The hyperfine ground state of a quantum dot with 14 nuclei

A spin 1/2, S₁, has H = Σ A S₁·I (model values, MHz) with 1 × ²⁷Al (I = 5/2, A = 10), 1 × ⁷¹Ga (I = 3/2, A = 6) and 12 × ⁷¹Ga (I = 3/2, A = 2). Bound the lowest energy E₀.

Bounds are rounded outwards (lower ones down, upper ones up), term by term in the sums for δ. Errors come from the printed bounds.

E₀ is at least the sum of the minima of H's parts, and for spins a ≤ b a dot product lies between −a(b+1) and ab. Nucleus by nucleus, E₀ ≥ −10×(1/2)×(5/2 + 1) − 6×(1/2)×(3/2 + 1) − 12×2×(1/2)×(3/2 + 1) = −55.

Call the groups' total spins S₂ to S₄. A star of bonds has no sign problem, so by Perron–Frobenius the ground state has each at its largest size, K = 5/2 for S₂, 3/2 for S₃ and 12×3/2 = 18 for S₄. Lieb–Mattis gives its total spin, S = |5/2 + 3/2 + 18 − 1/2| = 43/2. The collinear state gives E₀ ≤ −(1/2)×(10×5/2 + 6×3/2 + 2×18) = −35, and group by group E₀ ≥ −10×(1/2)×(5/2 + 1) − 6×(1/2)×(3/2 + 1) − 2×(1/2)×(18 + 1) = −44.

Slice the couplings into nested layers, each with one coupling to a sum of spins S(…):
  4 S₁·S₂ ≥ −4×(1/2)×(5/2 + 1) = −7
  4 S₁·S(2,3) ≥ −4×(1/2)×(4 + 1) = −10
  2 S₁·S(2,3,4) ≥ −2×(1/2)×(22 + 1) = −23
So E₀ ≥ −40.

For spin 1/2 and A > 0 the ground state has every group up and the central spin down, mixed with single flip-flops. Its energy is −ΣAK/2 − δ, where the secular equation reads δ = Σ A²K/(2ΣAK + 2δ − A). Here 2ΣAK = 140 and A²K = 10²×5/2 = 250, 6²×3/2 = 54, 2²×18 = 72. The right side falls with δ, so upper and lower bounds alternate, starting from half the largest A:
  δ ≤ 5 gives δ ≥ 250/140 + 54/144 + 72/148 ≥ 1.785 + 0.375 + 0.486 = 2.646
  δ ≥ 2.646 gives δ ≤ 250/135.292 + 54/139.292 + 72/143.292 ≤ 1.848 + 0.388 + 0.503 = 2.739
  δ ≤ 2.739 gives δ ≥ 250/135.478 + 54/139.478 + 72/143.478 ≥ 1.8453 + 0.3871 + 0.5018 = 2.7342
  δ ≥ 2.7342 gives δ ≤ 250/135.4684 + 54/139.4684 + 72/143.4684 ≤ 1.8455 + 0.3872 + 0.5019 = 2.7346
So E₀ ≥ −(140/4 + 2.7346) = −37.7346, and E₀ ≤ −37.7342.

From above, couple spins of sizes a and b to c (a ⊗ b → c), step by step. In a coupled state Sᵢ acts as gᵢS(X) (projection theorem), with g = 1 at first. Joining X to Y adds the energy G times the product S(X)·S(Y), where G = Σ A gᵢgⱼ over the bonds between them:
  Align S(2,3,4) to 22: g = 3/44 for spin 3/2, 5/44 for spin 5/2 and 9/11 for spin 18.
  S₁ with S(2,3,4), 1/2 ⊗ 22 → 43/2: product (483.75 − 0.75 − 506)/2 = −11.5, G = 10×(5/44) + 6×(3/44) + 2×(9/11) = 35/11, energy −805/22.
So E₀ ≤ −805/22, with S = 43/2.

Diagonalizing 4 states certifies −37.7345 ≤ E₀ ≤ −37.7344 MHz. Measured from the upper end, and relative to the 2.7344 that it gains below the collinear state, the errors are 631% for nuclei, 229% for groups, 83% for layers, <0.01% for δ's lower bound on E₀ and 42% for the coupled state. At total Sᶻ = 43/2, ⟨Sᶻ⟩ ≈ −0.462 for S₁, 2.474 for S₂, 1.495 for S₃ and 17.993 for S₄.